Rabi model: fourth level of a sector

A doublet (σz = ±1, σ₊ = σ₋† = |↑⟩⟨↓|) couples to an untruncated oscillator a. In units of a's quantum,
H = a†a + 0.5σz + 0.4(a + a†)(σ₊ + σ₋).
Enclose the fourth-lowest eigenvalue E among the states that H connects to |0,↑⟩ (no quanta).

Bounds are rounded outwards (lower ones down, upper ones up). Gaps come from the printed numbers.

aσ₋ annihilates |0,↑⟩, and a†σ₋ and a†σ₊ alternately generate |0,↑⟩, |1,↓⟩, |2,↑⟩, |3,↓⟩, |4,↑⟩, …. In this chain d(n) = ⟨n|H|n⟩ and β(n) = ⟨n−1|H|n⟩², counting sites from 0.
|2j,↑⟩: d(2j) = 2j + 0.5, β(2j) = 0.16(2j).
|2j+1,↓⟩: d(2j+1) = (2j+1) − 0.5 = 2j + 0.5, β(2j+1) = 0.16(2j+1).
Thus d = 0.5, 0.5, 2.5, 2.5, 4.5, 4.5, 6.5, 6.5, … and β = 0, 0.16, 0.32, 0.48, 0.64, 0.8, 0.96, 1.12, ….

For any weight q > 0, a link can lower the energy by at most qψ(n)² + (β/q)ψ(n−1)², by a completed square. So H ≥ diag R, with R(n) = d(n) − q(n) − β(n+1)/q(n+1) and q(0) = 0. For the tail, q(2j) = 0.4(2j) and q(2j+1) = 0.2(2j+1) give
R(2j) = 2j + 0.5 − 0.4(2j) − 0.8 = 1.2j − 0.3,
R(2j+1) = 2j + 0.5 − 0.2(2j+1) − 0.4 = 1.6j − 0.1.
Beyond site 8, R(n) ≥ R(10) = 5.7 ≥ x = 3.004, so there the pivots of H − x, eliminated inwards by p(n) = d(n) − x − β(n+1)/p(n+1), are at least q(n). From q(9) = 1.8, rounding down:
p(8): 5.496 − 1.44/1.8 → 4.696
p(7): 3.496 − 1.28/4.696 → 3.223
p(6): 3.496 − 1.12/3.223 → 3.148
p(5): 1.496 − 0.96/3.148 → 1.191
p(4): 1.496 − 0.8/1.191 → 0.824
p(3): −0.504 − 0.64/0.824 → −1.281
p(2): −0.504 + 0.48/1.281 → −0.13
p(1): −2.504 + 0.32/0.13 → −0.043
p(0): −2.504 + 0.16/0.043 → 1.216
With three negative pivots, Sylvester's law of inertia allows at most three levels below x, so E ≥ 3.004.

Cutting the chain after site 8 can only raise each level (Ritz). At x = 3.006, rounding up:
p(8): 5.494 → 5.494
p(7): 3.494 − 1.28/5.494 → 3.262
p(6): 3.494 − 1.12/3.262 → 3.151
p(5): 1.494 − 0.96/3.151 → 1.19
p(4): 1.494 − 0.8/1.19 → 0.822
p(3): −0.506 − 0.64/0.822 → −1.284
p(2): −0.506 + 0.48/1.284 → −0.132
p(1): −2.506 + 0.32/0.132 → −0.081
p(0): −2.506 + 0.16/0.081 → −0.53
Four are negative, so E < 3.006.

Likewise, with more digits and enough sites to converge, for levels 1 to 5:
level | uncoupled | lower | upper
1 | 0.5 | 0.0233 | 0.0234
2 | 0.5 | 0.8006 | 0.8007
3 | 2.5 | 1.7637 | 1.7638
4 | 2.5 | 3.0051 | 3.0052
5 | 4.5 | 3.6508 | 3.6509
Levels 4 and 5 stay at least 0.645 apart.

Levels 3 to 5 have the mean spacing D ≈ 0.944. Each row is a separate certificate, whose pivots keep more digits than the worked ones.
last site kept | lower (pivots) | upper (chain cut there) | gap/D | time
3 | 2.10 (tail) | 3.26 | 1.2 | 3 ms
4 | 2.98 | 3.09 | 0.12 | 4 ms
5 | 2.995 | 3.026 | 0.033 | 3 ms
7 | 3.00501 | 3.00536 | 3.7e-4 | 3 ms
8 | 3.005132 | 3.005169 | 3.9e-5 | 3 ms
10 | 3.005157546 | 3.005157602 | 5.9e-8 | 4 ms
(tail): set by the least R further out.

The uncertified eigenvector's largest weights are 56% on |2,↑⟩, 16% on |3,↓⟩ and 15% on |4,↑⟩, with ⟨a†a⟩ ≈ 2.74 and ⟨σz⟩ ≈ 0.440.